From DQ towards DQG, one inequality at a time: FCSi⁻ with Si–C at 2.4 Å, (6e, 6o)

The model geometry is linear, with these bond lengths in Å: C–F 1.33; Si–C 1.65. From there Si–C is set to 2.4 Å, the pieces moving rigidly. H is the Coulomb Hamiltonian of 6 electrons in the 6 natural orbitals of a ¹A₁ CASSCF/cc-pVDZ solution, with 12 inner orbitals (8 a₁, 2 b₁, 2 b₂) kept full. This finite model is defined by its integrals in double precision, and its lower bounds say nothing about the continuum.

Orbitals (C2v labels; main atomic weights):
1 (a₁): σ(Si–C); C 2s 58%, Si 3p 22%
2 (b₁), 3 (b₂): π(Si–C); Si 3p 55%, C 2p 43%
4 (b₁), 5 (b₂): π*(Si–C); C 2p 52%, Si 3p 44%
6 (a₁): σ*(Si–C); Si 3p 67%, C 2s 21%

The determinant Φ with occupations |222000⟩ lies at −425.9399 hartree. E is H's lowest singlet eigenvalue, in millihartree (mEh) from there, and −E will be called the correlation energy. Starting from the DQ lower bound, how much does each short violated inequality of type G buy?

Energy bounds are rounded outwards (lower ones down, upper ones up). The gaps and percentages that follow come from the printed numbers.

⟨H⟩ is linear in the one- and two-electron density matrices (the moments), so its minimum under conditions that every state obeys is a lower bound, here certified in interval arithmetic. The minimizing moments are called the optimum. With annihilators a, occupations n = a†a and their total N, ⟨B†B⟩ ≥ 0 for any linear combination B of monomials aa (D), a†a† (Q) or a†a (G). The moments are spin-invariant, and obey the sum rules ⟨X(N − 6)⟩ = ⟨XS_z⟩ = 0 for X = 1 or a†a.

Full CI (55 ¹A₁ functions) gives a state Ψ with the leading weights |222000⟩ 0.661, |202200⟩ 0.087, |220020⟩ 0.087, |211110⟩ 0.077, |200220⟩ 0.022, |112101⟩ 0.018 and occupations 1.924, 1.657, 1.657, 0.346, 0.346, 0.072. Ψ proves E ≤ −179.52 and is numerically exact, so a lower bound's gap to that is its own slack. DQ gives E ≥ −938.9, a gap of 423% of the correlation energy, and DQG gives E ≥ −194.59 (8.4%, in 0.03 s). Each step below finds a few monomials that expose a violation in the last optimum, imposes the condition on all their combinations (a small block of its matrix), and minimizes again. Progress is given as a share of the way from DQ to DQG. Moments are uncertified, and those of the DQ optimum include the occupations 1.353, 1.253, 1.253, 0.747, 0.747, 0.647.

Step 1. The optimum violates G on orbitals 1 [σ(Si–C)], 2, 3 [π(Si–C)], 4, 5 [π*(Si–C)] and 6 [σ*(Si–C)]. Take B₁ = a†₅↑a₃↑, B₂ = a†₂↓a₄↓ and B₃ = a†₁↑a₆↑.
rounded mean of | Ψ | DQ
B₁†B₁ = n₃↑(1−n₅↑) = n₃↑ − n₃↑n₅↑ | 0.799 | 0.626
B₂†B₂ = (1−n₂↓)n₄↓ = n₄↓ − n₂↓n₄↓ | 0.144 | 0.374
B₃†B₃ = (1−n₁↑)n₆↑ = n₆↑ − n₁↑n₆↑ | 0.024 | 0.323
B₁†B₂ = a†₃↑a₅↑a†₂↓a₄↓ = a†₂↓a†₃↑a₅↑a₄↓ | −0.133 | −0.433
B₁†B₃ = a†₃↑a₅↑a†₁↑a₆↑ = −a†₁↑a†₃↑a₆↑a₅↑ | −0.012 | −0.419
B₂†B₃ = a†₄↓a₂↓a†₁↑a₆↑ = −a†₁↑a†₄↓a₆↑a₂↓ | 0.005 | −0.194
For B = B₁ + B₂ + B₃, the last column gives ⟨B†B⟩ = 0.626 + 0.374 + 0.323 − 2×0.433 − 2×0.419 − 2×0.194 = −0.769, against 0.687 in Ψ. Then E ≥ −930.2, up by 8.7, and 1.2% of the way.

Step 2. The optimum violates G on orbitals 1 [σ(Si–C)], 3 [π(Si–C)], 5 [π*(Si–C)] and 6 [σ*(Si–C)]. Take B₁ = a†₃↑a₁↓ and B₂ = a†₅↑a₆↓.
rounded mean of | Ψ | after step 1
B₁†B₁ = n₁↓(1−n₃↑) = n₁↓ − n₁↓n₃↑ | 0.152 | 0.262
B₂†B₂ = (1−n₅↑)n₆↓ = n₆↓ − n₅↑n₆↓ | 0.017 | 0.129
B₁†B₂ = a†₁↓a₃↑a†₅↑a₆↓ = a†₁↓a†₅↑a₆↓a₃↑ | −0.005 | 0.376
In the last column the cross term's size exceeds the Cauchy–Schwarz limit √(0.262×0.129) = 0.184. For B = B₁ − B₂, ⟨B†B⟩ = 0.262 + 0.129 − 2×0.376 = −0.361, against 0.179 in Ψ. Then E ≥ −926.7, up by 3.5, and 1.6% of the way.

Step 3. The optimum violates G on orbitals 2, 3 [π(Si–C)] and 4, 5 [π*(Si–C)]. Take B₁ = a†₃↑a₂↓ and B₂ = a†₅↑a₄↓.
rounded mean of | Ψ | after step 2
B₁†B₁ = n₂↓(1−n₃↑) = n₂↓ − n₂↓n₃↑ | 0.103 | 0.334
B₂†B₂ = n₄↓(1−n₅↑) = n₄↓ − n₄↓n₅↑ | 0.103 | 0.312
B₁†B₂ = a†₂↓a₃↑a†₅↑a₄↓ = a†₂↓a†₅↑a₄↓a₃↑ | 0.006 | 0.543
In the last column the cross term's size exceeds the Cauchy–Schwarz limit √(0.334×0.312) = 0.323. For B = B₁ − B₂, ⟨B†B⟩ = 0.334 + 0.312 − 2×0.543 = −0.440, against 0.194 in Ψ. Then E ≥ −925.1, up by 1.6, and 1.9% of the way.

Step 4. The optimum violates G on orbitals 2, 3 [π(Si–C)] and 4, 5 [π*(Si–C)]. Take B₁ = a†₅↑a₃↑, B₂ = a†₂↑a₄↑ and B₃ = a†₃↓a₅↓.
rounded mean of | Ψ | after step 3
B₁†B₁ = n₃↑(1−n₅↑) = n₃↑ − n₃↑n₅↑ | 0.799 | 0.412
B₂†B₂ = (1−n₂↑)n₄↑ = n₄↑ − n₂↑n₄↑ | 0.144 | 0.401
B₃†B₃ = (1−n₃↓)n₅↓ = n₅↓ − n₃↓n₅↓ | 0.144 | 0.260
B₁†B₂ = a†₃↑a₅↑a†₂↑a₄↑ = a†₂↑a†₃↑a₅↑a₄↑ | 0.012 | −0.279
B₁†B₃ = a†₃↑a₅↑a†₃↓a₅↓ = a†₃↑a†₃↓a₅↓a₅↑ | −0.298 | −0.388
B₂†B₃ = a†₄↑a₂↑a†₃↓a₅↓ = −a†₃↓a†₄↑a₅↓a₂↑ | −0.006 | −0.272
For B = B₁ + B₂ + B₃, the last column gives ⟨B†B⟩ = 0.412 + 0.401 + 0.260 − 2×0.279 − 2×0.388 − 2×0.272 = −0.805, against 0.503 in Ψ. Then E ≥ −895.5, up by 29.6, and 5.8% of the way.

Step 5. The optimum violates G on orbitals 3 [π(Si–C)] and 4 [π*(Si–C)]. Take B₁ = a†₄↓a₃↓ and B₂ = a†₃↑a₄↑.
rounded mean of | Ψ | after step 4
B₁†B₁ = n₃↓(1−n₄↓) = n₃↓ − n₃↓n₄↓ | 0.708 | 0.081
B₂†B₂ = (1−n₃↑)n₄↑ = n₄↑ − n₃↑n₄↑ | 0.053 | 0.026
B₁†B₂ = a†₃↓a₄↓a†₃↑a₄↑ = a†₃↑a†₃↓a₄↓a₄↑ | −0.019 | −0.339
In the last column the cross term's size exceeds the Cauchy–Schwarz limit √(0.081×0.026) = 0.046. For B = B₁ + B₂, ⟨B†B⟩ = 0.081 + 0.026 − 2×0.339 = −0.571, against 0.723 in Ψ. Then E ≥ −894.9, up by 0.6, and 5.9% of the way.

Step 6. The optimum violates G on orbitals 2, 3 [π(Si–C)]. Take B₁ = a†₃↑a₃↓ and B₂ = a†₂↑a₂↓.
rounded mean of | Ψ | after step 5
B₁†B₁ = (1−n₃↑)n₃↓ = n₃↓ − n₃↑n₃↓ | 0.052 | 0.065
B₂†B₂ = (1−n₂↑)n₂↓ = n₂↓ − n₂↑n₂↓ | 0.052 | 0.021
B₁†B₂ = a†₃↓a₃↑a†₂↑a₂↓ = a†₂↑a†₃↓a₃↑a₂↓ | −0.038 | −0.231
In the last column the cross term's size exceeds the Cauchy–Schwarz limit √(0.065×0.021) = 0.037. For B = B₁ + B₂, ⟨B†B⟩ = 0.065 + 0.021 − 2×0.231 = −0.376, against 0.028 in Ψ. Then E ≥ −880.9, up by 14.0, and 7.8% of the way.

Step 7. The optimum violates G on orbitals 1 [σ(Si–C)], 2, 3 [π(Si–C)], 4, 5 [π*(Si–C)] and 6 [σ*(Si–C)]. Take B₁ = a†₄↓a₂↓, B₂ = a†₅↓a₃↓ and B₃ = a†₁↑a₆↑.
rounded mean of | Ψ | after step 6
B₁†B₁ = n₂↓(1−n₄↓) = n₂↓ − n₂↓n₄↓ | 0.799 | 0.567
B₂†B₂ = n₃↓(1−n₅↓) = n₃↓ − n₃↓n₅↓ | 0.799 | 0.545
B₃†B₃ = (1−n₁↑)n₆↑ = n₆↑ − n₁↑n₆↑ | 0.024 | 0.318
B₁†B₂ = a†₂↓a₄↓a†₅↓a₃↓ = −a†₂↓a†₅↓a₄↓a₃↓ | 0.086 | −0.351
B₁†B₃ = a†₂↓a₄↓a†₁↑a₆↑ = −a†₁↑a†₂↓a₆↑a₄↓ | −0.082 | −0.441
B₂†B₃ = a†₃↓a₅↓a†₁↑a₆↑ = −a†₁↑a†₃↓a₆↑a₅↓ | −0.082 | −0.219
For B = B₁ + B₂ + B₃, the last column gives ⟨B†B⟩ = 0.567 + 0.545 + 0.318 − 2×0.351 − 2×0.441 − 2×0.219 = −0.592, against 1.466 in Ψ. Then E ≥ −872.0, up by 8.9, and 9.0% of the way.

Step 8. The optimum violates G on orbitals 1 [σ(Si–C)], 2, 3 [π(Si–C)], 4, 5 [π*(Si–C)] and 6 [σ*(Si–C)]. Take B₁ = a†₄↑a₂↑, B₂ = a†₃↓a₅↓ and B₃ = a†₁↑a₆↑.
rounded mean of | Ψ | after step 7
B₁†B₁ = n₂↑(1−n₄↑) = n₂↑ − n₂↑n₄↑ | 0.799 | 0.551
B₂†B₂ = (1−n₃↓)n₅↓ = n₅↓ − n₃↓n₅↓ | 0.144 | 0.443
B₃†B₃ = (1−n₁↑)n₆↑ = n₆↑ − n₁↑n₆↑ | 0.024 | 0.330
B₁†B₂ = a†₂↑a₄↑a†₃↓a₅↓ = a†₂↑a†₃↓a₅↓a₄↑ | −0.133 | −0.327
B₁†B₃ = a†₂↑a₄↑a†₁↑a₆↑ = −a†₁↑a†₂↑a₆↑a₄↑ | −0.012 | −0.371
B₂†B₃ = a†₅↓a₃↓a†₁↑a₆↑ = −a†₁↑a†₅↓a₆↑a₃↓ | 0.005 | −0.268
For B = B₁ + B₂ + B₃, the last column gives ⟨B†B⟩ = 0.551 + 0.443 + 0.330 − 2×0.327 − 2×0.371 − 2×0.268 = −0.608, against 0.687 in Ψ. Then E ≥ −854.0, up by 18.0, and 11% of the way.

Step 9. The optimum violates G on orbitals 2 [π(Si–C)] and 5 [π*(Si–C)]. Take B₁ = a†₅↑a₂↓ and B₂ = a†₂↑a₅↓.
rounded mean of | Ψ | after step 8
B₁†B₁ = n₂↓(1−n₅↑) = n₂↓ − n₂↓n₅↑ | 0.704 | 0.161
B₂†B₂ = (1−n₂↑)n₅↓ = n₅↓ − n₂↑n₅↓ | 0.048 | 0.111
B₁†B₂ = a†₂↓a₅↑a†₂↑a₅↓ = −a†₂↑a†₂↓a₅↓a₅↑ | 0.019 | 0.315
In the last column the cross term's size exceeds the Cauchy–Schwarz limit √(0.161×0.111) = 0.134. For B = B₁ − B₂, ⟨B†B⟩ = 0.161 + 0.111 − 2×0.315 = −0.358, against 0.714 in Ψ. Then E ≥ −853.7, up by 0.3, and 11% of the way.

Step 10. The optimum violates G on orbitals 2, 3 [π(Si–C)] and 4, 5 [π*(Si–C)]. Take B₁ = a†₄↓a₂↓, B₂ = a†₂↑a₄↑ and B₃ = a†₃↑a₅↑.
rounded mean of | Ψ | after step 9
B₁†B₁ = n₂↓(1−n₄↓) = n₂↓ − n₂↓n₄↓ | 0.799 | 0.507
B₂†B₂ = (1−n₂↑)n₄↑ = n₄↑ − n₂↑n₄↑ | 0.144 | 0.493
B₃†B₃ = (1−n₃↑)n₅↑ = n₅↑ − n₃↑n₅↑ | 0.144 | 0.454
B₁†B₂ = a†₂↓a₄↓a†₂↑a₄↑ = a†₂↑a†₂↓a₄↓a₄↑ | −0.298 | −0.453
B₁†B₃ = a†₂↓a₄↓a†₃↑a₅↑ = a†₂↓a†₃↑a₅↑a₄↓ | −0.133 | −0.218
B₂†B₃ = a†₄↑a₂↑a†₃↑a₅↑ = −a†₃↑a†₄↑a₅↑a₂↑ | 0.086 | −0.335
For B = B₁ + B₂ + B₃, the last column gives ⟨B†B⟩ = 0.507 + 0.493 + 0.454 − 2×0.453 − 2×0.218 − 2×0.335 = −0.558, against 0.397 in Ψ. Then E ≥ −827.1, up by 26.6, and 15% of the way.

Some later steps, taken in the same way:
step | type | the block's lowest eigenvalue | E ≥ | of the way | gap over −E
15 | G | −0.088 | −794.2 | 19% | 342%
20 | G | −0.054 | −789.9 | 20% | 340%
30 | G | −0.032 | −779.3 | 21% | 334%
40 | G | −0.0013 | −778.5 | 22% | 334%

At step 10, withdrawing the block of step 1, 2, 3, 4, 5, 6, 7, 8, 9 or 10 would cost 53.0, 20.9, 9.6, 73.1, under 0.1, under 0.1, 17.8, 21.9, under 0.1 or 26.6 mEh. After step 40, the whole matrix still has an eigenvalue of −1.7 in G.